Uncertainty principles compared for a Coulomb potential with a 1/r⁶ core in three dimensions

(a) A particle in three dimensions has H = −∇² + V with V = 1/r⁶ − 4/r (ħ²/2m = 1). E₀ is its lowest energy with angular momentum ℓ = 2. Find which inequalities for the kinetic energy T bound E₀, and how well.
(b) As in (a), with V = 1/r⁶ − 8/r.
(c) As in (a), with V = 1/r⁶ − 12/r.

Bounds are rounded outwards (lower ones down, upper ones up). Gaps and percentages come from the rounded numbers as printed.

(a) Writing ψ = r²Yf(r), with Y a spherical harmonic, makes f a radial function in 7 dimensions, with ∇²f = f″ + 6f′/r and weight r⁶.

The radial field r^q has divergence (q + 6)r^(q − 1), so Cauchy–Schwarz gives 4T⟨r^(2q)⟩ ≥ (q + 6)²⟨r^(q − 1)⟩². The power means ⟨r^k⟩^(1/k) grow with k.

Hardy, q = −1. T ≥ (25/4)⟨1/r²⟩, so H ≥ U = −4/r + 25/(4r²) + 1/r⁶, and
  r⁶(U + 16/25) = 16r⁶/25 − 4r⁵ + 25r⁴/4 + 1 = (16/25)r⁴(r − 25/8)² + 1 ≥ 0
gives E₀ ≥ −16/25 = −0.64.

Coulomb, q = 0. With s = 1/⟨1/r⟩, T ≥ 9/s², while ⟨1/r⟩ = 1/s and ⟨1/r⁶⟩ ≥ 1/s⁶. So ⟨H⟩ ≥ F = −4/s + 9/s² + 1/s⁶, and
  s⁶(F + 4/9) = 4s⁶/9 − 4s⁵ + 9s⁴ + 1 = (4/9)s⁴(s − 9/2)² + 1 ≥ 0
gives E₀ ≥ −4/9 > −0.4445.

Heisenberg, q = 1. With s = √⟨r²⟩, T ≥ 49/(4s²). But ⟨1/r⟩ ≥ 1/s points the wrong way for −4/r, so the minimum of −4/s + 49/(4s²) + 1/s⁶, about −0.3265, is not shown to be a bound. Numerically it lies above E₀.

Upper bound. The mean energy of any trial state is at least E₀. Take f = φ = √r·e^(−3r/4), so that f′/φ = 1/(2r) − 3/4. Averaging over the normalized φ², ⟨rⁿ⁺¹⟩/⟨rⁿ⟩ = 2(n + 8)/3, so ⟨1/r⁶⟩ = 81/35840, ⟨1/r²⟩ = 3/56 and ⟨1/r⟩ = 3/14. Then
  kinetic = ⟨9/16 − 3/(4r) + 1/(4r²)⟩ = 9/16 − 9/56 + 3/224 = 93/224
  potential = ⟨−4/r + 1/r⁶⟩ = −6/7 + 81/35840 = −4377/5120
and E₀ ≤ 93/224 − 4377/5120 < −0.4397.

So −0.4445 ≤ E₀ ≤ −0.4397, a gap of 1.1% of the binding energy. Numerically (uncertified) E₀ ≈ −0.44136. On the same scale the lower bounds −0.6400 and −0.4445 miss it by 45% and 0.71%, and the upper by 0.38%.

(b) Hardy, q = −1. T ≥ (25/4)⟨1/r²⟩, so H ≥ U = −8/r + 25/(4r²) + 1/r⁶, and
  r⁶(U + 101/40) = 101r⁶/40 − 8r⁵ + 25r⁴/4 + 1 = (r − 13/8)²(101r⁴/40 + 33r³/160 + 647r²/2560 + 1417r/5120 + 7605/32768) + 15379r/655360 + 811907/2097152 ≥ 0
gives E₀ ≥ −101/40 = −2.525.

Coulomb, q = 0. With s = 1/⟨1/r⟩, T ≥ 9/s², while ⟨1/r⟩ = 1/s and ⟨1/r⁶⟩ ≥ 1/s⁶. So ⟨H⟩ ≥ F = −8/s + 9/s² + 1/s⁶, and
  s⁶(F + 16/9) = 16s⁶/9 − 8s⁵ + 9s⁴ + 1 = (16/9)s⁴(s − 9/4)² + 1 ≥ 0
gives E₀ ≥ −16/9 > −1.778.

Heisenberg, q = 1. With s = √⟨r²⟩, T ≥ 49/(4s²). But ⟨1/r⟩ ≥ 1/s points the wrong way for −8/r, so the minimum of −8/s + 49/(4s²) + 1/s⁶, about −1.305, is not shown to be a bound. Numerically it lies above E₀.

Upper bound. Take f = φ = r e^(−3r/2), so that f′/φ = 1/r − 3/2. Averaging over the normalized φ², ⟨rⁿ⁺¹⟩/⟨rⁿ⟩ = (n + 9)/3, so ⟨1/r⁶⟩ = 81/2240, ⟨1/r²⟩ = 9/56 and ⟨1/r⟩ = 3/8. Then
  kinetic = ⟨9/4 − 3/r + 1/r²⟩ = 9/4 − 9/8 + 9/56 = 9/7
  potential = ⟨−8/r + 1/r⁶⟩ = −3 + 81/2240 = −6639/2240
and E₀ ≤ 9/7 − 6639/2240 = −537/320 < −1.678.

So −1.778 ≤ E₀ ≤ −1.678, a gap of 5.9% of the binding energy. Numerically (uncertified) E₀ ≈ −1.6992. On the same scale the lower bounds −2.525 and −1.778 miss it by 49% and 4.6%, and the upper by 1.2%.

(c) Hardy, q = −1. T ≥ (25/4)⟨1/r²⟩, so H ≥ U = −12/r + 25/(4r²) + 1/r⁶, and
  r⁶(U + 134/25) = 134r⁶/25 − 12r⁵ + 25r⁴/4 + 1 = r(r − 5/4)²(134r³/25 + 7r²/5 + 11r/8 + 5/4) + (125/128)(r − 1)² + 3/128 ≥ 0
gives E₀ ≥ −134/25 = −5.36.

Coulomb, q = 0. With s = 1/⟨1/r⟩, T ≥ 9/s², while ⟨1/r⟩ = 1/s and ⟨1/r⁶⟩ ≥ 1/s⁶. So ⟨H⟩ ≥ F = −12/s + 9/s² + 1/s⁶, and
  s⁶(F + 3800/961) = 3800s⁶/961 − 12s⁵ + 9s⁴ + 1 = (s − 31/20)²(3800s⁴/961 + 8s³/31 + 3s²/10 + 31s/100 + 961/4000) + 676479/1600000 ≥ 0
gives E₀ ≥ −3800/961 > −3.955.

Heisenberg, q = 1. With s = √⟨r²⟩, T ≥ 49/(4s²). But ⟨1/r⟩ ≥ 1/s points the wrong way for −12/r, so the minimum of −12/s + 49/(4s²) + 1/s⁶, about −2.926, is not shown to be a bound. Numerically it lies above E₀.

Upper bound. Take f = φ = r^(3/2) e^(−7r/3), so that f′/φ = 3/(2r) − 7/3. Averaging over the normalized φ², ⟨rⁿ⁺¹⟩/⟨rⁿ⟩ = 3(n + 10)/14, so ⟨1/r⁶⟩ = 16807/98415, ⟨1/r²⟩ = 49/162 and ⟨1/r⟩ = 14/27. Then
  kinetic = ⟨49/9 − 7/r + 9/(4r²)⟩ = 49/9 − 98/27 + 49/72 = 539/216
  potential = ⟨−12/r + 1/r⁶⟩ = −56/9 + 16807/98415 = −595553/98415
and E₀ ≤ 539/216 − 595553/98415 < −3.556.

So −3.955 ≤ E₀ ≤ −3.556, a gap of 11% of the binding energy. Numerically (uncertified) E₀ ≈ −3.6030. On the same scale the lower bounds −5.360 and −3.955 miss it by 49% and 9.8%, and the upper by 1.3%.